Weighted clusters for the transverse-field Ising ferromagnet on a bond-depleted body-centred cubic lattice, J = (−1, −1), h = 3

Spins 1/2 with Pauli matrices X, Y, Z sit on an infinite body-centred cubic lattice with 1/2 of its bonds removed. Its 3D cell has six sites (A1 to A3, B1 to B3), and B3(0,0,−1) is B3 shifted by (0,0,−1) cells. Each cell's twelve bonds form two symmetry classes:
class 1, J₁ = −1: A1–B1, A1–B2, A2–B1, A2–B3(0,0,−1), A3–B2, A3–B3 (making chains)
class 2, J₂ = −1: A1–B1(0,1,0), A1–B2(1,0,0), A2–B1(0,1,0), A2–B3(−1,−1,−1), A3–B2(1,0,0), A3–B3(−1,−1,0) (making chains)
H = Σ J ZᵢZⱼ − h Σ Xᵢ counts each bond once, with h = 3. Bound the ground-state energy per site, e.

Bounds are rounded outwards (lower ones down, upper ones up), and a tiny safety margin can shift even round values. Unless stated otherwise, gaps and percentages come from the printed numbers.

Let z₁, z₂ be the means of ⟨ZZ⟩ over each class and x(A), x(B) those of ⟨X⟩ over each letter's sites. Then e = −z₁ − z₂ − 1.5 x(A) − 1.5 x(B). A site's X term anticommutes with its half of its bonds, of norm 2 at an A site and 2 at a B site. Their squares add, so e ≥ −(1/2)√(3² + 2²) − (1/2)√(3² + 2²) ≥ −3.6056.

Any state bounds e from above. These repeat a unit along the given cell vectors, perhaps with commuting or disjoint gates on top, so that interval arithmetic can evaluate them on the infinite lattice.
optimized unit | repeated by | e ≤
six unentangled spins | (1,0,0) (0,1,0) (0,0,1) | −3.125 + 10⁻⁶
six spins with 12 commuting gates exp(−iθSᶻSᶻ), one a bond, in local axes | (1,0,0) (0,1,0) (0,0,1) | −3.1802
one 16-site and one 8-site cluster | (2,2,0) (1,0,1) (1,0,−1) | −3.1573
one 16-site and one 8-site cluster joined by six 4-site gates | (2,0,0) (0,2,0) (0,0,1) | −3.1838

For Anderson's cluster bound, spread one cell's total couplings, −6 for z₁, −6 for z₂, −9 for x(A) and −9 for x(B), over the matching terms in a cluster, to make an operator W. Averaged over its symmetry copies, ⟨W⟩ = 6e in the ground state, so e ≥ λ/6 for its lowest eigenvalue λ. The weights can be tuned, and other terms added with weights that cancel over equivalent places, since neither changes that average. These are six of 49 clusters tried with tuned weights, each the best trade-off of bound and simplicity in its size range, except IV, picked as a weaker contrast:
I, A1 with its four neighbours: A1, B1, B2, B1(0,1,0), B2(1,0,0)
II, A1 with its four neighbours and two further sites: A1, B1, B2, B1(0,1,0), B2(1,0,0), A2, A3
III, a class-1 bond with its six neighbours and one further site: A1, B1, A2, B1(0,1,0), B2, B2(1,0,0), A1(0,−1,0), A2(0,−1,0), B3(0,0,−1)
IV, a square with four of its eight neighbours and one further site: A1, B1, A2, B1(0,1,0), A1(0,−1,0), A2(0,−1,0), B1(0,−1,0), A1(0,1,0), A2(0,1,0)
V, B1 with its four neighbours and six further sites: B1, A1(0,−1,0), A2(0,−1,0), B1(0,−1,0), A1, A2, B1(0,1,0), B2, B3(0,0,−1), B2(1,0,0), B3(−1,−1,−1)
VI, B1 with its four neighbours and eight further sites: B1, A1(0,−1,0), A2(0,−1,0), B1(0,−1,0), A1, A2, B1(0,1,0), B2, B3(0,0,−1), B2(1,0,0), B3(−1,−1,−1), B2(1,−1,0), B3(−1,−2,−1)

The table has certified lower bounds on e, with the number of free weights in brackets. The gap is from a row's best bound to the best trial state's energy, relative to that energy's magnitude, 3.1838.
cluster | sites | bonds by class | equal weights | tuned weights | added pair terms | added three-site terms | gap | seconds
I | 5 | 2+2 | −3.3229 | −3.3229 (1) | none free | none free | 4.4% | 0.1
II | 7 | 4+4 | −3.3326 | −3.2804 (4) | −3.2801 (8) | −3.2801 (19) | 3.0% | 0.2
III | 9 | 4+5 | −3.3881 | −3.2522 (14) | −3.2397 (61) | not run | 1.8% | 6
IV | 9 | 6+4 | −3.3321 | −3.2704 (7) | −3.2690 (31) | −3.2690 (107) | 2.7% | 1
V | 11 | 6+6 | −3.3338 | −3.2412 (9) | −3.2296 (29) | not run | 1.4% | 4
VI | 13 | 6+8 | −3.3209 | −3.2353 (11) | −3.2221 (45) | not run | 1.2% | 39
On VI, tuned weights close 62% of the gap from −3.3209 and added pair terms 9.6%.

Number the sites of V from 1 to 11. Each row's terms share its weight evenly.
for | terms | equal weight | mean in a ground state of that W | tuned weight
z₁ | 1–5, 1–6 | −2 | 0.456 | −4.4
z₁ | 2–4, 3–4 | −2 | 0.366 | −0.2
z₁ | 5–8, 6–9 | −2 | 0.356 | −1.4
z₂ | 1–2, 1–3 | −2 | 0.391 | −2.8
z₂ | 5–7, 6–7 | −2 | 0.431 | −1.8
z₂ | 5–10, 6–11 | −2 | 0.356 | −1.4
x(A) | 2, 3 | −4.5 | 0.881 | −1.6
x(A) | 5, 6 | −4.5 | 0.778 | −7.4
x(B) | 1 | −9/7 | 0.710 | −6.5
x(B) | 4 | −9/7 | 0.866 | 0
x(B) | 7 | −9/7 | 0.820 | −1.1
x(B) | 8, 9 | −18/7 | 0.922 | −0.7
x(B) | 10, 11 | −18/7 | 0.922 | −0.7
Equal weights let x(B) be 0.710 on site 1 but 0.922 on the equivalent site 10. Tuning gives these two terms the weights −6.5 and −0.35, and both means become 0.862 in a mixture of the tuned W's lowest states. With these rounded weights, interval Cholesky factorization proves W ≥ −19.4481, so e ≥ −3.2414. The table's −3.2412 comes from a separate certificate, with the weights tuned to seven decimals.

That optimum still tells apart operators that the lattice makes equivalent. Added terms equalize the sets (a), (b) and (c) in turn, each the best of up to four tried, using five of the 20 further free weights.
set | added terms | mean just before its turn | weight
(a) | Z₁Z₄ | 0.224 | −0.991
(a) | Z₁Z₇ | 0.253 | 0.325
(a) | Z₈Z₁₀, Z₉Z₁₁ | 0.351 | 0.666
(b) | Z₂Z₃ | 0.333 | 0.242
(b) | Z₅Z₆ | 0.254 | −0.242
(c) | Y₁Y₄ | −0.036 | −0.569
(c) | Y₁Y₇ | −0.023 | 0.291
(c) | Y₈Y₁₀, Y₉Y₁₁ | −0.003 | 0.278
The 13 earlier weights are now −4.504, 0.104, −1.6, −2.662, −1.745, −1.593, −0.848, −8.152, −7.095, −0.465, −0.936, −0.254, −0.25. With this rounding, W ≥ −19.4043, so e ≥ −3.2341, a gain of 0.0073. With unrounded weights, the three steps bring 55%, 25% and 20% of the gain. The table's −3.2296 comes from a separate certificate, with all 29 free weights tuned to seven decimals.

The best lower bound is the table's entry for VI with added pair terms, whose certificate isn't printed. So −3.2221 ≤ e ≤ −3.1838, which is 0.0588 to 0.0971 below the unentangled state's −3.125. Quantum Monte Carlo on 864 sites at temperature 1/10 gives an uncertified −3.1901 ± 0.0008, 84% of the way from the lower bound to the upper.
uncertified mean | optimum of cluster VI | best trial state | difference × coefficient in e
z₁ | 0.3196 | 0.3407 | −0.0211
z₂ | 0.3202 | 0.3408 | −0.0206
x(A) | 0.8568 | 0.8342 | 0.0339
x(B) | 0.8647 | 0.8341 | 0.0459
The last column adds up to 0.0381, which differs from cluster VI's gap of 0.0383 owing to rounding.

Retuning cluster V, without added terms, at other values of h gives these bounds, beside its uncertified means:
h | e ≥ | z₁ | z₂ | x(A) | x(B)
0 | −2.0001 | 1.00 | 1.00 | 0.00 | 0.00
1 | −2.1260 | 0.94 | 0.94 | 0.25 | 0.25
2 | −2.5194 | 0.71 | 0.71 | 0.55 | 0.55
4 | −4.1552 | 0.18 | 0.19 | 0.95 | 0.95
5 | −5.1165 | 0.13 | 0.13 | 0.97 | 0.97
7 | −7.0787 | 0.08 | 0.08 | 0.99 | 0.99
Used as a trial state at another h, the original ground state has energy e + (−0.5 x(A) − 0.5 x(B))(h − 3), which can't be below that row's bound. Since e ≤ −3.1838, h = 5 gives 0.5 x(A) + 0.5 x(B) ≤ (−5.1165 + 3.1838)/(−2) ≤ 0.967 and h = 2 gives 0.5 x(A) + 0.5 x(B) ≥ (−2.5194 + 3.1838)/1 ≥ 0.664.